A Delsarte–Yudin test of 12 mutually unbiased bases in dimension 11 as a ground state of 1/r² on ℂP¹⁰

N = 132 pure states of a system with 11 levels act as classical particles. Unit vectors x and y have the distance r = √(1 − |⟨x,y⟩|²). The energy E sums 1/r² over all 8646 pairs, and E₀ is its minimum. The candidate is all 12 mutually unbiased bases that are known to exist here.

The bounds from lower degrees are rounded down.

A vector is orthogonal to the 10 others of its basis, and has squared overlap 1/11 with the 121 in other bases.

With t = |⟨x,y⟩|², a pair has f(t) = 1/(1 − t). The zonal polynomials of ℂP¹⁰ are P₁ = (11t − 1)/10, P₂ = (78t² − 24t + 1)/55, P₃ = (455t³ − 273t² + 39t − 1)/220, … Decimals are calculated from unrounded values, and then rounded.
t | partners n | f | P₁ | P₂ | P₃
0 | 10 | 1 | −1/10 | 1/55 | −1/220
1/11 | 121 | 11/10 | 0 | −13/1331 | 42/14641
So E/N = ½ Σ n f = 1431/20. The candidate's structure factors S_k = 1 + Σ n P_k are S₁ = 0, S₂ = 0, S₃ = 315/242, so it's a 2-design. Any configuration's S_k are sums of squares, and for h = Σ c_k P_k,
2E/N = 132c₀ − h(1) + Σ n (f − h) + Σ_(k≥1) c_k S_k.
A bound needs h ≤ f and c₁, c₂, … ≥ 0.

Equality needs h to touch f at each of the candidate's values of t, tangentially except at 0. That takes degree 2, which the design's strength covers. The divided differences of f at 0, 1/11, 1/11 are
order 0: 1, 11/10, 11/10
order 1: 11/10, 121/100
order 2: 121/100
Newton's products expand as
t = 1/11 + (10/11) P₁
t(t − 1/11) = 5/726 + (310/1573) P₁ + (55/78) P₂
So h = 133/120 + (161/130) P₁ + (1331/1560) P₂. The slack f − h = (121/100)t(t − 1/11)²/(1 − t) is nonnegative on [0, 1).

Hence E₀/N ≥ (132c₀ − h(1))/2 = (132 × 133/120 − 16/5)/2. Both slack sums vanish exactly on the candidate, so it is a ground state, and E₀/N = 71.55000 exactly. Newton's products have no negative coefficient on P₁, P₂, …, so the proof works for every f with nonnegative derivatives: the candidate is universally optimal in Cohn and Kumar's sense.

Lower degrees give 71.504 (degree 1, contacts at 0.084).